Bounding H² instead of H: seven Pauli strings on three qubits

Each site has a spin ½ with Pauli matrices X, Y, Z, and a string is a product of these. Enclose the lowest eigenvalue E₀ of
  (a) H = −X₂ + X₁Z₂ − Z₁X₃ − Z₁Y₃ − X₂X₃ + Z₂X₃ − 2Z₁Y₂Z₃
  (b) H = 2X₂ + 3X₁Z₂ − 2Z₁X₃ + Z₁Y₃ + 3X₂X₃ + Z₂X₃ + Z₁Y₂Z₃
  (c) H = X₂ + X₁Z₂ − Z₁X₃ + Z₁Y₃ + X₂X₃ − Z₂X₃ + Z₁Y₂Z₃

Bounds are rounded outwards (lower ones down, upper ones up). Percentages come from the rounded numbers as printed.

(a) A sum Σ aP of mutually anticommuting strings squares to Σ a², so it is at least −√(Σ a²). Splitting the terms into such groups,
  −X₂ + X₁Z₂ ≥ −√(1 + 1) = −√2
  −Z₁X₃ − 2Z₁Y₂Z₃ − Z₁Y₃ ≥ −√(1 + 4 + 1) = −√6
  −X₂X₃ + Z₂X₃ ≥ −√(1 + 1) = −√2
and E₀ ≥ −2√2 − √6 ≥ −5.2780.

In H², only commuting pairs leave cross terms:
  2(−X₂)(−Z₁X₃) = 2Z₁X₂X₃
  2(−X₂)(−Z₁Y₃) = 2Z₁X₂Y₃
  2(−X₂)(−X₂X₃) = 2X₃
  2(X₁Z₂)(Z₂X₃) = 2X₁X₃
  2(X₁Z₂)(−2Z₁Y₂Z₃) = 4Y₁X₂Z₃
  2(−Z₁X₃)(−X₂X₃) = 2Z₁X₂
  2(−Z₁X₃)(Z₂X₃) = −2Z₁Z₂
  2(−X₂X₃)(−2Z₁Y₂Z₃) = 4Z₁Z₂Y₃
  2(Z₂X₃)(−2Z₁Y₂Z₃) = 4Z₁X₂Y₃
So H² = 10 + 2Z₁X₂X₃ + 6Z₁X₂Y₃ + 2X₃ + 2X₁X₃ + 4Y₁X₂Z₃ + 2Z₁X₂ − 2Z₁Z₂ + 4Z₁Z₂Y₃.

Grouping again,
  2Z₁X₂ + 4Y₁X₂Z₃ ≤ √(4 + 16) = 2√5
  −2Z₁Z₂ + 2X₁X₃ + 2Z₁X₂X₃ ≤ √(4 + 4 + 4) = 2√3
  2X₃ + 6Z₁X₂Y₃ + 4Z₁Z₂Y₃ ≤ √(4 + 36 + 16) = 2√14
Thus H² ≤ 10 + 2√3 + 2√5 + 2√14 and E₀ ≥ −5.0418.

For an upper bound, take the state (unnormalized, with Z = 1 on ↑):
  (3 − 4i)|↑↑↑⟩ + (3 + 4i)|↑↑↓⟩ + 6|↑↓↑⟩ + 6|↑↓↓⟩ + (1 + 4i)|↓↑↑⟩ + (1 − 4i)|↓↑↓⟩ + 3|↓↓↑⟩ + 3|↓↓↓⟩ on sites 1, 2 and 3, with ⟨X₂⟩ = ⟨X₂X₃⟩ = 14/29, ⟨X₁Z₂⟩ = −62/87, ⟨Z₁X₃⟩ = 35/87, ⟨Z₁Y₃⟩ = 32/87, ⟨Z₂X₃⟩ = −67/87, ⟨Z₁Y₂Z₃⟩ = 24/29
This gives ⟨H⟩ = −14/29 − 62/87 − 35/87 − 32/87 − 14/29 − 67/87 − 2·(24/29) = −424/87 ≤ −4.8735.

Hence −5.0418 ≤ E₀ ≤ −4.8735, a gap of 3.5% of the trial energy's depth below the spectrum's mean (at 0). Numerically (uncertified) E₀ ≈ −4.8831, so the lower bound has 94% of the slack.

(b) Grouping the terms,
  2X₂ + Z₂X₃ ≥ −√(4 + 1) = −√5
  3X₁Z₂ + 3X₂X₃ + Z₁Y₃ ≥ −√(9 + 9 + 1) = −√19
  −2Z₁X₃ + Z₁Y₂Z₃ ≥ −√(4 + 1) = −√5
and E₀ ≥ −2√5 − √19 ≥ −8.8311.

The cross terms are
  2(2X₂)(−2Z₁X₃) = −8Z₁X₂X₃
  2(2X₂)(Z₁Y₃) = 4Z₁X₂Y₃
  2(2X₂)(3X₂X₃) = 12X₃
  2(3X₁Z₂)(Z₂X₃) = 6X₁X₃
  2(3X₁Z₂)(Z₁Y₂Z₃) = −6Y₁X₂Z₃
  2(−2Z₁X₃)(3X₂X₃) = −12Z₁X₂
  2(−2Z₁X₃)(Z₂X₃) = −4Z₁Z₂
  2(3X₂X₃)(Z₁Y₂Z₃) = 6Z₁Z₂Y₃
  2(Z₂X₃)(Z₁Y₂Z₃) = −2Z₁X₂Y₃
So H² = 29 − 8Z₁X₂X₃ + 2Z₁X₂Y₃ + 12X₃ + 6X₁X₃ − 6Y₁X₂Z₃ − 12Z₁X₂ − 4Z₁Z₂ + 6Z₁Z₂Y₃.

Grouping again,
  −12Z₁X₂ − 4Z₁Z₂ + 6X₁X₃ ≤ √(144 + 16 + 36) = 14
  12X₃ − 6Y₁X₂Z₃ + 6Z₁Z₂Y₃ ≤ √(144 + 36 + 36) = 6√6
  −8Z₁X₂X₃ + 2Z₁X₂Y₃ ≤ √(64 + 4) = 2√17
Thus H² ≤ 43 + 6√6 + 2√17 and E₀ ≥ −8.1206.

For an upper bound, take the state:
  5|↑↑↑⟩ + (4 + i)|↑↑↓⟩ + (−6 − 2i)|↑↓↑⟩ − 6|↑↓↓⟩ + (−1 + i)|↓↑↑⟩ − i|↓↑↓⟩ − 2|↓↓↑⟩ − 2|↓↓↓⟩ on sites 1, 2 and 3, with ⟨X₂⟩ = −104/129, ⟨X₁Z₂⟩ = −20/43, ⟨Z₁X₃⟩ = 106/129, ⟨Z₁Y₃⟩ = −16/129, ⟨X₂X₃⟩ = −36/43, ⟨Z₂X₃⟩ = −14/43, ⟨Z₁Y₂Z₃⟩ = −40/129
This gives ⟨H⟩ = 2·(−104/129) + 3·(−20/43) − 2·(106/129) − 16/129 + 3·(−36/43) − 14/43 − 40/129 = −1022/129 ≤ −7.9224.

Hence −8.1206 ≤ E₀ ≤ −7.9224, a gap of 2.5% of the trial energy's depth below the spectrum's mean (at 0). Numerically E₀ ≈ −7.9837, so the lower bound has 69% of the slack.

(c) Grouping the terms,
  X₂ + X₁Z₂ ≥ −√(1 + 1) = −√2
  −Z₁X₃ + Z₁Y₂Z₃ ≥ −√(1 + 1) = −√2
  X₂X₃ − Z₂X₃ + Z₁Y₃ ≥ −√(1 + 1 + 1) = −√3
and E₀ ≥ −2√2 − √3 ≥ −4.5605.

The cross terms are
  2(X₂)(−Z₁X₃) = −2Z₁X₂X₃
  2(X₂)(Z₁Y₃) = 2Z₁X₂Y₃
  2(X₂)(X₂X₃) = 2X₃
  2(X₁Z₂)(−Z₂X₃) = −2X₁X₃
  2(X₁Z₂)(Z₁Y₂Z₃) = −2Y₁X₂Z₃
  2(−Z₁X₃)(X₂X₃) = −2Z₁X₂
  2(−Z₁X₃)(−Z₂X₃) = 2Z₁Z₂
  2(X₂X₃)(Z₁Y₂Z₃) = 2Z₁Z₂Y₃
  2(−Z₂X₃)(Z₁Y₂Z₃) = 2Z₁X₂Y₃
So H² = 7 − 2Z₁X₂X₃ + 4Z₁X₂Y₃ + 2X₃ − 2X₁X₃ − 2Y₁X₂Z₃ − 2Z₁X₂ + 2Z₁Z₂ + 2Z₁Z₂Y₃.

Grouping again,
  −2Z₁X₂ − 2X₁X₃ ≤ √(4 + 4) = 2√2
  2Z₁Z₂ − 2Z₁X₂X₃ + 4Z₁X₂Y₃ ≤ √(4 + 4 + 16) = 2√6
  2X₃ − 2Y₁X₂Z₃ + 2Z₁Z₂Y₃ ≤ √(4 + 4 + 4) = 2√3
Thus H² ≤ 7 + 2√2 + 2√3 + 2√6 and E₀ ≥ −4.2652.

For an upper bound, take the state:
  7|↑↑↑⟩ + (7 − i)|↑↑↓⟩ + (−4 − 3i)|↑↓↑⟩ + (−4 + 4i)|↑↓↓⟩ + (−3 + i)|↓↑↑⟩ − 3|↓↑↓⟩ + (1 − 4i)|↓↓↑⟩ + (1 + 3i)|↓↓↓⟩ on sites 1, 2 and 3, with ⟨X₂⟩ = −70/101, ⟨X₁Z₂⟩ = −58/101, ⟨Z₁X₃⟩ = 55/101, ⟨Z₁Y₃⟩ = −45/101, ⟨X₂X₃⟩ = −56/101, ⟨Z₂X₃⟩ = 65/101, ⟨Z₁Y₂Z₃⟩ = −65/101
This gives ⟨H⟩ = −70/101 − 58/101 − 55/101 − 45/101 − 56/101 − 65/101 − 65/101 = −414/101 ≤ −4.0990.

Hence −4.2652 ≤ E₀ ≤ −4.0990, a gap of 4.1% of the trial energy's depth below the spectrum's mean (at 0). Numerically E₀ ≈ −4.1231, so the lower bound has 85% of the slack.